13 particles with the Gaussian core exp(−4r²) in a periodic 3D cell

13 identical classical particles lie in a periodic cell of volume 13, which is a right prism over a 60° rhombus, with c/a = √(8/3). They and their images interact by v(r) = exp(−4r²). Enclose e₀, the least value of the energy per particle e.

Bounds, including those on the frustration, are rounded outwards (lower ones down, upper ones up). Gaps come from the printed bounds.

The edges are 2.095, 2.095, 3.421, and the wave exp(2πik·x) with indices (n₁ n₂ n₃) has k² = q/105.317, where q = 32n₁² + 32n₂² + 9n₃² − 32n₁n₂. Take Ewald's split v = s + w with s = v and w = 0, as this Gaussian is narrow, and let a hat denote the Fourier transform. Then e = b + ½ Σ s(r) + ½ Σ m ŵ(k). The first sum is over a particle's partners and images, averaged over particles, and the second over k ≠ 0, with m = |Σ exp(2πik·x)|²/169. The constant is b = [ŵ(0) − w(0)]/2 = 0. Both sums are nonnegative, so e₀ ≥ 0.

A Bravais lattice fits if its reciprocal basis has integer indices with determinant ±13. The best found are:
basis | q | first three r (partners) | ½ Σ s | e, at most
(1 −1 −1) (1 0 3) (1 2 −2) | 105, 113, 132 | 1.015 (2), 1.04 (2), 1.081 (2) | 0.046902 | 0.04691
(1 2 0) (1 −1 −2) (1 0 3) | 96, 132, 113 | 0.967 (2), 0.989 (2), 1.158 (4) | 0.05461 | 0.0547
(1 −1 0) (1 0 3) (2 2 −1) | 96, 113, 137 | 0.878 (2), 1.089 (2), 1.18 (4) | 0.0638 | 0.0638
(1 −1 0) (2 1 −1) (1 0 4) | 96, 105, 176 | 0.837 (2), 1.147 (2), 1.245 (4) | 0.0734 | 0.0734
The best of 304 numerical descents is lower by 0.00219. A particle's nearest partners average 4.62 at 1.00–1.09, 5.08 at 1.11–1.21, 0.31 at 1.23, 1.08 at 1.24–1.27, 0.15 at 1.29 and 0.46 at 1.31–1.32, and its verified energy gives e₀ ≤ 0.04472.

Following Delsarte and Yudin, move a function g(x) = Σ g_k cos(2πk·x)/13 from the first sum to the second. Both stay nonnegative if g lies below s summed over images and g_k ≥ −ŵ(k), and the bound rises by [g₀ − g(0)]/2. Linear programs find g, and Taylor bounds on boxes prove the inequality. Gaps are relative to the 0.0447 between b and the upper bound. The relaxed (dual) optimum can give an unused wave an impossible m ≤ −0.002, and the first with k² < 5.5 is named.
q up to | waves | lower bound | gap | violated | seconds
36 | 10 | 0.0069 | 85% | m(1 1 1) = −0.27 | 0.3
68 | 34 | 0.0335 | 25% | m(0 0 3) = −0.43 | 0.3
128 | 72 | 0.03757 | 16% | m(2 2 3) = −0.18 | 0.4
257 | 208 | 0.03894 | 13% | m(3 2 2) = −0.014 | 0.6
384 | 378 | 0.03951 | 12% | m(4 3 0) = −0.075 | 0.8
513 | 590 | 0.03954 | 12% | m(2 1 7) = −0.0087 | 0.9
So 0.03954 ≤ e₀ ≤ 0.04472.

Some waves of the best certificate, with m averaged over those related by symmetry (uncertified; 0 means zero within the solvers' tolerance):
indices | number | q | k | g_k | m, relaxed | m, trial
(0 0 1) | 2 | 9 | 0.292 | 0.188 | 0 | 7×10⁻⁶
(1 1 0) | 6 | 32 | 0.551 | 0.0838 | 0 | 0.0012
(0 0 2) | 2 | 36 | 0.585 | 0.0708 | 0 | 4×10⁻⁵
(1 1 1) | 12 | 41 | 0.624 | 0.0575 | 0 | 0.00073
(1 1 2) | 12 | 68 | 0.804 | 0.0158 | 0 | 0.00069
(0 0 3) | 2 | 81 | 0.877 | 0.00605 | 0 | 0.036
(2 1 0) | 6 | 96 | 0.955 | 0.0022 | 0 | 0.016
(2 1 1) | 12 | 105 | 0.998 | 0.0011 | 0 | 0.018
(1 1 3) | 12 | 113 | 1.036 | 0 | 0.11 | 0.20
(2 2 0) | 6 | 128 | 1.102 | 0 | 0.15 | 0.12
(2 1 2) | 12 | 132 | 1.120 | 0 | 0.37 | 0.15
(2 2 1) | 12 | 137 | 1.141 | 0 | 0.25 | 0.33
(0 0 4) | 2 | 144 | 1.169 | 0 | 0.59 | 0.0080
(2 2 2) | 12 | 164 | 1.248 | 0 | 0.077 | 0.083
(1 1 4) | 12 | 176 | 1.293 | 0 | 0.045 | 0.12
(2 1 3) | 12 | 177 | 1.296 | 0 | 0.055 | 0.042
Over all waves, and from unrounded values, the trial's ½ Σ (ŵ + g_k) m is 27% of the gap, with 6% from (1 1 0), and its pairs' s − g is the rest.

The infinite fcc crystal has e = 0.038984. This cell provably frustrates it, by between 0.00055 and 0.0058 per particle.